Bottom of the lowest band, from local energies, in a square lattice with plane group p4gm

A particle in the infinite continuum has H = −∇² + V, where

V = 3 C₁ − 2 C₂
C₁ = cos 2x cos 2y
C₂ = sin 3x sin 2y − sin 2x sin 3y

Lengths are in units of a/2π and energies of (2πħ/a)²/2m, for a square of side a. Reciprocal vectors G = (h, j) have integer entries, and |G|² = h² + j². Bound the least energy E₀, which is measured from V's mean.

Bounds are rounded outwards (lower ones down, upper ones up). Percentages come from the printed numbers.

Term by term V ≥ −(3×1 + 2×2) = −7, and subdividing the cell proves V ≥ v = −3.87. To improve on E₀ ≥ −3.87, write H = (∇ + ∇S)†·(∇ + ∇S) + ε, with S real and periodic. Here ε = V + ∇²S − |∇S|² is the local energy of exp(−S). The first term is nonnegative and annihilates exp(−S), so min ε ≤ E₀ ≤ max ε (Barta).

Build S from C₁ and C₂. Each symmetrized wave C below has −∇²C = tC, so its coefficient in ∇Cᵢ·∇Cⱼ is that in CᵢCⱼ times (tᵢ + tⱼ − t)/2.

wave | t | size at most
C₁ | 8 | 1
C₂ | 13 | 2
C₃ = cos x cos y | 2 | 1
C₄ = cos 4x + cos 4y | 16 | 2
C₅ = sin 4x sin y − sin x sin 4y | 17 | 2
C₆ = cos 5x cos y + cos x cos 5y | 26 | 2
C₇ = cos 4x cos 4y | 32 | 1
C₈ = cos 6x + cos 6y | 36 | 2
C₉ = sin 5x sin 4y − sin 4x sin 5y | 41 | 2
C₁₀ = cos 5x cos 5y | 50 | 1
C₁₁ = cos 6x cos 4y + cos 4x cos 6y | 52 | 2

C₁² = 1/4 + (1/4) C₄ + (1/4) C₇, so |∇C₁|² = 2 − 2 C₇
C₁C₂ = −(1/4) C₅ + (1/4) C₉, so ∇C₁·∇C₂ = −(1/2) C₅ − (5/2) C₉
C₂² = 1/2 − (1/2) C₃ − (1/4) C₄ + (1/2) C₆ − (1/4) C₈ − (1/2) C₁₀ + (1/4) C₁₁, so |∇C₂|² = 13/2 − 6 C₃ − (5/4) C₄ + (5/4) C₈ + 6 C₁₀ − (13/4) C₁₁

For S = s₁C₁ + s₂C₂, ε has mean −2 s₁² − 6.5 s₂², and its terms include C₁ times 3 − 8 s₁ and C₂ times −2 − 13 s₂.

The coefficients 0.375 and −2/13 would make ∇²S cancel V. Tuned for a term-by-term estimate, S = 0.37 C₁ − 0.15 C₂ gives
ε = −0.42005 + 0.04 C₁ − 0.05 C₂ + 0.135 C₃ + 0.028125 C₄ − 0.0555 C₅ + 0.2738 C₇ − 0.028125 C₈ − 0.2775 C₉ − 0.135 C₁₀ + 0.073125 C₁₁.
The waves add up to at most 1.6086 in size, so E₀ ≥ −2.029.

Tuned for the true minimum, S = 0.31 C₁ − 0.13 C₂ gives
ε = −0.30205 + 0.52 C₁ − 0.31 C₂ + 0.1014 C₃ + 0.021125 C₄ − 0.0403 C₅ + 0.1922 C₇ − 0.021125 C₈ − 0.2015 C₉ − 0.1014 C₁₀ + 0.054925 C₁₁.
Subdivision proves −0.841 ≤ ε ≤ 0.67 everywhere.

Since min ε is concave in S, it can be maximized numerically, and then proved by subdivision. The listed waves join S in order of their terms' sizes in the last ε above. The shortfall is measured from the upper end of −0.42465 ≤ E₀ ≤ −0.42464, which Ritz's method and a Schur complement give in 452 fully symmetric functions (the ground state is positive, so it has that symmetry).

waves in S | rounded coefficients of C₁, C₂ | E₀ ≥ | relative shortfall | time
C₁ and C₂ | 0.31, −0.13 | −0.832 | 96% | 29 ms
+ C₇, C₉ | 0.34, −0.14 | −0.663 | 56% | 43 ms
+ C₃, C₁₀, C₁₁ | 0.35, −0.15 | −0.552 | 30% | 90 ms
+ C₄, C₅, C₆, C₈ | 0.36, −0.15 | −0.484 | 14% | 0.2 s
+ 11 more from the previous row's ε | 0.37, −0.15 | −0.442 | 4.1% | 0.7 s
+ 22 more from the previous row's ε | 0.37, −0.15 | −0.4269 | 0.53% | 2.5 s

Add one wave to C₁ and C₂ and optimize again, for six of the nine others. C₃ with a rounded coefficient of 0.030 gives E₀ ≥ −0.783 (removing 12% of the shortfall), C₅ with −0.0054 gives −0.820 (2.9%) and C₉ with −0.0024 gives −0.774 (14%). C₇, C₁₀ and C₁₁ each remove little or nothing.

Second-order perturbation theory gives −3²×(1/4)/8 − 2²×(1/2)/13 ≈ −0.4351, which is provably too low, by about 2.5% of |E₀|.